Certified bond orders and spin densities of the cation of oxamide in the Hubbard model

The neutral parent is C₂H₄N₂O₂, with the SMILES NC(=O)C(N)=O. Its six heavy atoms, numbered in that order, have one π orbital each, and the five bonds are 1–2–3, 4–5, 2–4 and 4–6. The Hamiltonian is H = −t Σ hᵢⱼ + Σ εᵢnᵢ + U Σ nᵢ↑nᵢ↓, where hᵢⱼ = Σσ (c†ᵢσ cⱼσ + h.c.) hops along a bond. Here t = 1 and U = 6, so energies are in units of t. The site energy εᵢ is −4.5 on nitrogens 1 and 5, −1 on oxygens 3 and 6, and 0 elsewhere.

Consider the lowest state of this finite lattice model with seven π electrons and total spin S = Sᶻ = 1/2, or the equal mixture if there are several. We bound its expectation values of 11 local operators X, such as h₁₂, Sᶻ₃, n₃↑n₃↓ and S₂·S₃. A bond's order is ⟨hᵢⱼ⟩/2.

Bounds are rounded outwards (lower ones down, upper ones up, after a tiny safety margin that can shift even round values). Ratios and percentages come from the printed numbers.

The Hückel levels are −4.784, −4.685, −1.830, −1.372, 0.114 and 1.556, so seven free electrons leave an open shell, with one in the orbital at −1.372. Atom by atom, the frontier orbital is (0.08, −0.24, −0.66, 0.24, −0.08, 0.66) at −1.372. A Lanczos vector of spin 1/2 over 300 determinants shows that the lowest doublet has ⟨H⟩ ≤ −12.0108, against −11.3286 for the best determinant found, a correlation energy of 0.6822. So that doublet's ⟨X⟩ lies between the least and greatest values over all moments that obey its ceiling on ⟨H⟩, make ⟨A†B⟩ a positive semidefinite matrix, and have ⟨A†Z⟩ = 0 for Z = Σnᵢ − 7 and the total Sᶻ − 1/2 and S⁺. They are also invariant under the symmetry (1↔5, 2↔4, 3↔6). A and B run over 1, cᵢσ, nᵢ, nᵢ↑nᵢ↓, cᵢ↑cᵢ↓ and the spins Sᵢ and the families below, together with adjoints, spin-rotated images and i ↔ j.

level | added | moments | ⟨H⟩ ≥ | room under the ceiling | room/correlation energy | seconds for all X
1 | nᵢ↓cᵢ↑ on the 6 atoms | 165 | −12.5967 | 0.5859 | 86% | 2.7
2 | Sᶻᵢcⱼ↑ + S⁻ᵢcⱼ↓ on the 5 bonds; Sᶻᵢcₖ↑ + S⁻ᵢcₖ↓ on the 6 pairs i, k two bonds apart | 539 | −12.1114 | 0.1006 | 15% | 23
3 | nᵢcⱼ↑ on the 5 bonds; Sᶻᵢ(nⱼ↓ − ½)cⱼ↑ + S⁻ᵢ(nⱼ↑ − ½)cⱼ↓ on the 5 bonds; S⁺ᵢcⱼ↓ on the 5 bonds; c†c and cc on all 15 pairs (the D, Q and G conditions) | 1538 | −12.0350 | 0.0242 | 3.5% | 350
4 | stationarity conditions, ⟨[H, A†B]⟩ = 0, true of any eigenstate, for A and B of the form cᵢ↑ or nᵢ↓cᵢ↑ | 1550 | −12.0323 | 0.0215 | 3.2% | 350

Each end of each interval on ⟨X⟩ has its own verified certificate.

X | free electrons | level 1 | level 2 | level 3 | level 4 | symmetry-averaged trial state
h₁₂ | 0.552 | [0.43, 1.42] | [0.72, 1.15] | [0.860, 1.058] | [0.909, 1.014] | 0.976
h₂₃ | 1.309 | [0.15, 1.41] | [0.50, 1.08] | [0.624, 0.906] | [0.691, 0.833] | 0.756
h₂₄ | 0.735 | [−0.16, 1.43] | [0.41, 1.05] | [0.542, 0.864] | [0.602, 0.775] | 0.679
h₁₂ − h₂₄ | −0.183 | [−0.75, 1.37] | [−0.18, 0.59] | [0.071, 0.442] | [0.175, 0.375] | 0.297
Sᶻ₁ | 0.003 | [−0.17, 0.26] | [−0.10, 0.17] | [−0.021, 0.084] | [−0.009, 0.071] | 0.023
Sᶻ₂ | 0.030 | [−0.24, 0.33] | [−0.12, 0.12] | [−0.082, 0.004] | [−0.076, −0.004] | −0.057
Sᶻ₃ | 0.217 | [−0.20, 0.36] | [0.03, 0.35] | [0.191, 0.315] | [0.202, 0.310] | 0.284
n₁↑n₁↓ | 0.946 | [0.38, 0.88] | [0.53, 0.75] | [0.589, 0.692] | [0.624, 0.663] | 0.645
n₃↑n₃↓ | 0.204 | [−0.001, 0.163] | [0.009, 0.092] | [0.0218, 0.0620] | [0.0331, 0.0462] | 0.0388
S₂·S₃ | −0.151 | [−0.69, 0.69] | [−0.48, −0.15] | [−0.387, −0.235] | [−0.368, −0.254] | −0.306
S₂·S₄ | −0.049 | [−0.69, 0.69] | [−0.30, 0.05] | [−0.192, −0.019] | [−0.162, −0.029] | −0.093

Level 1 proves that the interaction lowers ⟨n₃↑n₃↓⟩. Level 3 proves that bond 1–2 has a higher order than 2–4 and that the interaction lowers ⟨S₂·S₃⟩. Level 4 proves that the spin density on atom 2 is negative. Subtracting level 4's intervals of h₁₂ and h₂₄ would give [0.134, 0.412], 1.39 times as wide as bounding the difference itself. Stationarity narrows the intervals by 13% for Sᶻ₃ up to 67% for n₃↑n₃↓.

A worse trial state raises the ceiling. At level 3 the interval for h₂₄ then grows like this:

ceiling raised by | room | interval | width/√room
0 | 0.0242 | [0.542, 0.864] | 2.1
0.02 | 0.0442 | [0.486, 0.919] | 2.1
0.07 | 0.0942 | [0.385, 1.017] | 2.1
0.4 | 0.4242 | [0.005, 1.349] | 2.1

From the first row to the third, the width goes as the room to the power 0.50, near the ½ expected if the least energy at fixed ⟨X⟩ is quadratic in ⟨X⟩.